Four estimates tested against bounds for the quantum dimer model on an open ladder of five rungs

The bonds ⟨ij⟩ are 1–2, 1–3, 2–4, 3–4, 3–5, 4–6, 5–6, 5–7, 6–8, 7–8, 7–9, 8–10, 9–10. The states are the coverings of all sites by disjoint bonds. Each way of re-pairing two dimers has amplitude −t, and adds v to the energy of the covering that allows it. On which side of the lowest eigenvalue E₀ do the usual estimates from three moments of a state φ fall?
  (a) t = 1; v = 2; φ is spread over all configurations
  (b) t = 2; v = 5; φ is spread over all configurations

Bounds are rounded outwards (lower ones down, upper ones up), while estimates and Ritz values are rounded to the nearest. Percentages come from the rounded numbers as printed.

(a) No off-diagonal element is positive, so by Perron–Frobenius some ground state is nonnegative and has every symmetry. Up to the site permutations (1 9)(2 10)(3 7)(4 8) and (1 10)(2 9)(3 8)(4 7)(5 6), the amplitudes (with their weights) are ψ₁ on [1–2 3–4 5–6 7–8 9–10] (1), ψ₂ on [1–2 3–4 5–6 7–9 8–10] (2), ψ₃ on [1–2 3–4 5–7 6–8 9–10] (2), ψ₄ on [1–2 3–5 4–6 7–9 8–10] (2), ψ₅ on [1–3 2–4 5–6 7–9 8–10] (1). The weight w counts the configurations that share an amplitude. H is symmetric for the squared norm Σ wψ², and ⟨H⟩ = Σ wψ(Hψ)/Σ wψ². On the amplitudes, H acts as
  (Hψ)₁ = 8ψ₁ − 2ψ₂ − 2ψ₃
  (Hψ)₂ = −ψ₁ + 6ψ₂ − ψ₄ − ψ₅
  (Hψ)₃ = −ψ₁ + 4ψ₃ − ψ₄
  (Hψ)₄ = −ψ₂ − ψ₃ + 4ψ₄
  (Hψ)₅ = −2ψ₂ + 4ψ₅

φ = (1, 1, 1, 1, 1) has Hφ = (4, 3, 2, 2, 2) and H²φ = (22, 10, 2, 3, 2). Its means of H, H² and H³ are 20/8, 54/8, 172/8, so its energy is η = 5/2, with variance σ² = 1/2 and third central moment κ = 17/8. In the span of φ and Hφ, the Ritz values are η + y ± √(y² + σ²) with y = κ/(2σ²), here 37/8 ± √(289/64 + 1/2) ≈ 2.385, 6.865, and φ's squared overlap with the lower state is p = [1 + y/√(y² + σ²)]/2 ≈ 0.974.

For any positive ψ, the lowest level is a weighted average of the entry-by-entry ratios Hψ/ψ, as the overlap of ψ with that nonnegative ground state shows. So the least ratio is a lower bound (Barta), while ⟨H⟩ is an upper bound. ψ = (24, 27, 40, 41, 33) gives Hψ = (58, 64, 95, 97, 78), with ratios of about 2.42, 2.37, 2.375, 2.37, 2.36. The least gives E₀ ≥ 26/11 ≥ 2.3636, and ⟨H⟩ = (1392 + 3456 + 7600 + 7954 + 2574)/(576 + 1458 + 3200 + 3362 + 1089) ≤ 2.3724.

Hence 2.3636 ≤ E₀ ≤ 2.3724, a gap of 0.54% of the trial energy's depth below the best unsymmetrized configuration (at 4). Numerically (uncertified) E₀ ≈ 2.37229, so the lower bound has 99% of the slack.

Set against that enclosure, the estimates from φ (with the Ritz values and p unrounded) are
  Weinstein, η − σ: 1.793, below E₀
  Temple, η − σ²/(β − η) with the upper Ritz value for β: 2.385, above E₀
  Davidson, which multiplies the lower Ritz value's gain on η by 2 − p: 2.383, above E₀
  connected moments, η − σ⁴/κ: 2.382, above E₀
Temple's formula has returned the lower Ritz value, an upper bound: it needs a β that is at most the second level.

(b) Now
  (Hψ)₁ = 20ψ₁ − 4ψ₂ − 4ψ₃
  (Hψ)₂ = −2ψ₁ + 15ψ₂ − 2ψ₄ − 2ψ₅
  (Hψ)₃ = −2ψ₁ + 10ψ₃ − 2ψ₄
  (Hψ)₄ = −2ψ₂ − 2ψ₃ + 10ψ₄
  (Hψ)₅ = −4ψ₂ + 10ψ₅

φ = (1, 1, 1, 1, 1) has Hφ = (12, 9, 6, 6, 6) and H²φ = (180, 87, 24, 30, 24). Its means of H, H² and H³ are 60/8, 486/8, 4518/8, so η = 15/2, with σ² = 9/2 and κ = 333/8. The Ritz values are 97/8 ± √(1369/64 + 9/2) ≈ 7.037, 17.213, and p ≈ 0.954.

ψ = (28, 33, 58, 60, 44) gives Hψ = (196, 231, 404, 418, 308), with ratios of about 7, 7, 6.97, 6.97, 7. The least gives E₀ ≥ 202/29 ≥ 6.9655, and ⟨H⟩ = (5488 + 15246 + 46864 + 50160 + 13552)/(784 + 2178 + 6728 + 7200 + 1936) ≤ 6.9750.

Hence 6.9655 ≤ E₀ ≤ 6.9750, a gap of 0.31% of the trial energy's depth below the best unsymmetrized configuration (at 10). Numerically E₀ ≈ 6.97484, so the lower bound has 98% of the slack.

Set against that enclosure, the estimates from φ (with the Ritz values and p unrounded) are
  Weinstein: 5.379, below E₀
  Temple: 7.037, above E₀
  Davidson: 7.016, above E₀
  connected moments: 7.014, above E₀